Moment hierarchy for the spin-1/2 XY model on the stacked maple-leaf lattice, J = (1, 1, 1, 1)

Spins 1/2 with Pauli matrices X, Y, Z sit on the infinite stacked maple-leaf lattice (identical layers directly above each other). Its 3D cell has six sites (A1 to A6), and A4(0,−1,0) is A4 shifted by (0,−1,0) cells. Each cell's 21 bonds form four symmetry classes:
class 1, J₁ = 1: A1–A2, A1–A5, A2–A5, A3–A4, A3–A6, A4–A6 (in a layer, making triangles)
class 2, J₂ = 1: A1–A4(0,−1,0), A2–A6, A3–A5(−1,0,0) (in a layer, making dimers)
class 3, J₃ = 1: A1–A3(1,0,0), A1–A6(0,−1,0), A2–A3, A2–A4(0,−1,0), A4–A5(−1,0,0), A5–A6 (in a layer, making hexagons)
class 4, J₄ = 1: A1–A1(0,0,1), A2–A2(0,0,1), A3–A3(0,0,1), A4–A4(0,0,1), A5–A5(0,0,1), A6–A6(0,0,1) (between layers, making chains)
H = Σ J (XᵢXⱼ + YᵢYⱼ) counts each bond once. Bound the ground-state energy per site, e.

Bounds and proved ranges are rounded outwards (lower ends down, upper ends up). Gaps and percentages come from the printed numbers.

Let t₁, t₂, t₃, t₄ be the means of ⟨XX + YY⟩ over each class. Then e = t₁ + 0.5 t₂ + t₃ + t₄. Averaged over spin rotations about z, a bond has ⟨XX⟩ = ⟨YY⟩ = t/2. Squares give a first bound. Products are symmetrized, so that anticommuting strings cancel, and a string outside H is bounded by ±1.
Call A1 site 0 and A2, A5, A4(0,−1,0), A3(1,0,0), A6(0,−1,0), A1(0,0,1), A1(0,0,−1) sites 1 to 7, with T₁ = X₀X₁+X₀X₂+Y₀Y₁+Y₀Y₂, T₂ = X₀X₃+Y₀Y₃, T₃ = X₀X₄+X₀X₅+Y₀Y₄+Y₀Y₅ and T₄ = X₀X₆+X₀X₇+Y₀Y₆+Y₀Y₇. For V = 8.7 + 0.9 T₁ + 0.9 T₂ + 0.9 T₃ + T₄,
  0 ≤ V² = 75.69 + 15.66 T₁ + 15.66 T₂ + 15.66 T₃ + 17.4 T₄ + 0.81 T₁² + 1.62 T₁T₂ + 1.62 T₁T₃ + 1.8 T₁T₄ + 0.81 T₂² + 1.62 T₂T₃ + 1.8 T₂T₄ + 0.81 T₃² + 1.8 T₃T₄ + T₄².
On average T₁ = 2t₁, T₂ = t₂, T₃ = 2t₃, T₄ = 2t₄, T₁² ≤ 8 + 2t₁, T₁T₂ ≤ 2 + t₃, T₁T₃ ≤ 6 + t₂, T₁T₄ ≤ 8, T₂² ≤ 4, T₂T₃ ≤ 2 + t₁, T₂T₄ ≤ 4, T₃² ≤ 12, T₃T₄ ≤ 8 and T₄² ≤ 12, so 34.56 t₁ + 17.28 t₂ + 32.94 t₃ + 34.8 t₄ ≥ −159.33.
Multiplying by 0.02874 gives e ≥ −4.57915 + R, with the remainder R = 0.00675 t₁ + 0.00338 t₂ + 0.05331 t₃ − 0.00016 t₄ (rounded away from zero). Since t₁ ≥ −2, t₂ ≥ −2, t₃ ≥ −2 and t₄ ≤ 2, R ≥ −0.1272. So e ≥ −4.7064.

Any state bounds e from above. These repeat a unit along the given cell vectors, perhaps with commuting or disjoint gates on top, so that interval arithmetic can evaluate them on the infinite lattice.
optimized unit | repeated by | e ≤
24 unentangled spins | (1,2,0) (1,0,1) (0,0,2) | −2.3123
24 spins with 84 commuting gates exp(−iθSᶻSᶻ), one a bond, in local axes | (1,2,0) (1,0,1) (0,0,2) | −2.4481
one 16-site and one 8-site cluster | (1,2,0) (1,0,1) (0,0,2) | −2.3906
one 16-site and one 8-site cluster joined by six 4-site gates | (1,2,0) (1,0,1) (0,0,2) | −2.4182

The matrix ⟨P†Q⟩ over any list of operators is positive semidefinite in every state. A ground state averaged over symmetries keeps its energy, so entries can be equated under translations and 12 point operations, and many vanish or coincide by spin symmetries and time reversal. Optimizing over the remaining entries, or moments, is a semidefinite program, whose dual certificate is verified in interval arithmetic. The list is centred on A1, with 1 included, and reach is the sum of an operator's sites' distances from the centre, in bonds. For example, with A1, A2, A4(0,−1,0), A3(1,0,0) as sites 0 to 3, the matrix's real part includes
P \ Q | X₀ | X₁ | X₂ | iZ₀Y₂ | iZ₀Y₃
X₀ | 1 | (1/2)t₁ | (1/2)t₂ | (1/2)t₂ | (1/2)t₃
X₁ | (1/2)t₁ | 1 | (1/2)t₃ | 0 | 0
X₂ | (1/2)t₂ | (1/2)t₃ | 1 | −⟨Z₀Z₂⟩ | 0
iZ₀Y₂ | (1/2)t₂ | 0 | −⟨Z₀Z₂⟩ | 1 | ⟨Y₂Y₃⟩
iZ₀Y₃ | (1/2)t₃ | 0 | 0 | ⟨Y₂Y₃⟩ | 1

rung | operators added (how many) | moments | e ≥ | relative gap to −2.4481 | uncertified t₁, t₂, t₃, t₄ | seconds
1 | X, Y, Z to reach 1 (24); H's own bond strings to reach 1 (14) | 26 | −3.3920 | 39% | −0.76, −0.42, −1.02, −1.40 | <0.1
2 | X, Y, Z to reach 3 (222); H's own bond strings to reach 4 (118) | 919 | −3.2462 | 33% | −0.65, 0.10, −1.26, −1.39 | 0.7
3 | other Pauli strings on bonds to reach 2 (77) | 1226 | −2.7114 | 11% | −0.54, −0.04, −0.99, −1.16 | 1
4 | X, Y, Z to reach 4 (459); other Pauli strings on bonds to reach 4 (413) | 3847 | −2.6755 | 9.3% | −0.54, −0.04, −0.97, −1.14 | 16

Starting from rung 3's −2.7114, each group of operators is either dropped or extended by one shell, and the extensions' gains were used to choose rung 4:
operators | e ≥ if dropped | next reach (how many) | moments | e ≥ if extended
X, Y, Z | −2.9285 | 4 (459) | 1588 | −2.6863
H's own bond strings | −2.7361 | 5 (288) | 2631 | −2.7114
other Pauli strings on bonds | −3.2462 | 3 (315) | 2784 | −2.6870
Dropping other Pauli strings on bonds costs most, 0.5348 or 203% of that rung's gap. Of the extensions that were run, that of X, Y, Z gains most, 0.0251 or 9.5% of that rung's gap.

Rung 4 raises the −4.7064 worked out above to −2.6755, with a separate certificate that isn't printed. So −2.6755 ≤ e ≤ −2.4481, which is 0.1358 to 0.3632 below the unentangled state's −2.3123. Minimizing and maximizing a mean under rung 3 and e ≤ −2.4481 bounds it too.
symmetry-averaged mean | rung 4, uncertified | best trial state | proved range
t₁ | −0.540 | −0.476 | −0.649 to 0.033
t₂ | −0.043 | 0.062 | −0.912 to 0.679
t₃ | −0.972 | −0.926 | not run
t₄ | −1.142 | −1.077 | −1.321 to −0.726
XX on A1–A2(0,0,1) (2 steps) | 0.247 | not run | −0.055 to 0.391
XX on A1–A3(1,0,1) (2 steps) | 0.437 | not run | 0.078 to 0.639
XX on A1–A4(1,−1,0) (3 steps) | −0.403 | not run | −0.739 to 0.673
XX on A1–A6(0,0,1) (3 steps) | −0.391 | not run | not run
XX on A1–A4(1,−1,1) (4 steps) | 0.406 | not run | not run

At other values of J₃, rung 3 and a state with commuting gates, its repeating unit and angles chosen afresh for each row, give these bounds, beside the rung's uncertified means:
J₃ | e ≥ | e ≤ | relative gap | t₁ | t₂ | t₃ | t₄ | XX on A1–A2(0,0,1)
0.25 | −2.2702 | −2.0530 | 11% | −0.55 | −1.04 | −0.01 | −1.20 | 0.25
0.5 | −2.3260 | −2.0878 | 11% | −0.55 | −0.65 | −0.44 | −1.23 | 0.25
0.75 | −2.4851 | −2.2354 | 11% | −0.55 | −0.26 | −0.80 | −1.21 | 0.25
1.25 | −2.9711 | −2.6913 | 10% | −0.54 | 0.07 | −1.08 | −1.12 | 0.25
1.5 | −3.2479 | −2.9505 | 10% | −0.53 | 0.14 | −1.13 | −1.09 | 0.25
2 | −3.8278 | −3.4952 | 9.5% | −0.53 | 0.20 | −1.18 | −1.04 | 0.25